Nine pairs in 14 random-matrix levels, with a repulsion that is offset near the Fermi level

A grain has 14 twofold levels at ε₁, …, ε₁₄ = 0, 0.8, 1.7, 2.5, 3.9, 5.3, 6.3, 8.3, 9.3, 10, 10.3, 11.9, 12.2, 13. With b_i† creating a pair in level i and n_i = b_i†b_i = 0 or 1, H = Σ 2ε_i n_i − Σ G_ij b_i†b_j, where G_ij = 0 if both i and j lie in 8…11, and −1 otherwise. Bound the lowest energy E of 18 electrons that are all paired (2,002 states).

Bounds are rounded outwards (lower ones down, upper ones up). Gaps come from the printed numbers.

The best single filling of nine levels gives E ≤ 76.2 + 7 = 83.2. Second-order perturbation theory lowers that by 1²/6.2 + 1²/6.4 + 1²/6.8 + 1²/7 + … (41 terms) ≈ 3.129, to 80.071, which the bounds below show to be under E. ⟨H⟩ is linear in the positive matrix P_ij = ⟨b_i†b_j⟩ of trace 9, and a single pair's energies are ≥ 0.32, 2.01, 3.85, 5.64, 8.37, …, so E ≥ 9·0.32 = 2.88. Yang's cap of 9·6/14 = 27/7 on P's eigenvalues gives E ≥ (27/7)·0.32 + (27/7)·2.01 + (9/7)·3.85 ≥ 13.93.

Projected BCS gives E ≤ 81.687 and diagonalization gives E ≤ 80.792, a gain of 2.408 on the single filling, and gaps are shares of that. Minimizing ⟨H⟩ under more and more conditions that every state obeys (⪰ 0 marks a Gram matrix) gives lower bounds:
(1) P ⪰ 0, ⟨n_i⟩ ≤ 1 and Σ⟨n_i⟩ = 9 (105 moments, 30 ms): E ≥ 69.712, gap 460%. This optimum has |P(8,9)| = 0.71, above √((1 − ⟨n₈⟩)(1 − ⟨n₉⟩)) = √((1 − 1.00)(1 − 0.51)), which (2) forbids.
(2) Holes, ⟨b_i b_j†⟩ ⪰ 0 (105 moments, 40 ms): E ≥ 80.438, gap 15%.
(3) Positive density matrices for all 91 sets of two levels (196 moments, 0.3 s): E ≥ 80.438, no gain to these digits.
(4) ⟨n_i n_j⟩ ⪰ 0 and Σ_j ⟨n_i n_j⟩ = 9⟨n_i⟩ (196 moments, 0.3 s): E ≥ 80.594, gap 8.2%. This optimum violates (5), with the eigenvalue −0.017 at k = 10.
(5) The 28 matrices ⟨m b_i†b_j + (1 − m) b_j b_i†⟩ ⪰ 0, with m = n_k or 1 − n_k and i, j ≠ k (196 moments, 0.5 s): E ≥ 80.606, gap 7.7%.
(6) Both halves of (5) separately, with Σ_(k≠i,j) ⟨n_k b_i†b_j⟩ = 8 P_ij for i ≠ j (1,288 moments, 2 s): E ≥ 80.707, gap 3.5%.
At (5), dropping (2) gives 80.431, (3) gives 80.461 and (4) gives 80.605.

Some of the moments at some of these optima (uncertified), beside the trial states':
optimum | (1) | (2) | (4) | (6) | projected BCS | diagonalization
⟨n₁⟩ | 1.00 | 0.99 | 0.99 | 0.99 | 1.00 | 0.99
⟨n₆⟩ | 1.00 | 0.96 | 0.97 | 0.98 | 0.99 | 0.98
⟨n₇⟩ | 1.00 | 0.93 | 0.96 | 0.96 | 0.99 | 0.97
⟨n₈⟩ | 1.00 | 0.77 | 0.89 | 0.90 | 0.99 | 0.92
⟨n₉⟩ | 0.51 | 0.63 | 0.76 | 0.75 | 0.99 | 0.75
⟨n₁₀⟩ | 0.27 | 0.36 | 0.20 | 0.21 | 0.01 | 0.20
⟨n₁₁⟩ | 0.22 | 0.28 | 0.16 | 0.15 | 0.01 | 0.14
⟨n₁₂⟩ | 0.00 | 0.05 | 0.04 | 0.04 | 0.01 | 0.04
⟨n₁₃⟩ | 0.00 | 0.04 | 0.04 | 0.03 | 0.01 | 0.03
⟨n₁₄⟩ | 0.00 | 0.03 | 0.03 | 0.02 | 0.01 | 0.02
P(9,1) | −0.28 | −0.04 | −0.02 | −0.02 | 0.01 | −0.02
P(9,8) | 0.71 | 0.29 | 0.15 | 0.14 | 0.01 | 0.13
P(9,10) | 0.37 | 0.45 | 0.32 | 0.32 | −0.04 | 0.30
P(9,11) | 0.33 | 0.39 | 0.28 | 0.25 | −0.04 | 0.24
P(9,14) | 0.00 | −0.11 | −0.10 | −0.09 | −0.04 | −0.09
P's top eigenvalue | 3.04 | 1.89 | 1.48 | 1.42 | 1.11 | 1.37

So E is 80.707 to 80.792, with the lower bound from step (6), whose own certificate isn't printed. Other sectors are bounded by separate runs of step (6) and of the trial states. With levels 9 and 10 blocked by single electrons (energy 9.3 + 10) and eight pairs in the rest, the total is 82.550 to 82.560. Breaking that pair changes the energy by 1.758 to 1.853, against 0.7 without interaction. With levels 8 and 10 blocked by single electrons (energy 8.3 + 10) and eight pairs in the rest, the total is 83.450 to 83.463. Breaking that pair changes the energy by 2.658 to 2.756, against 1.7 without interaction.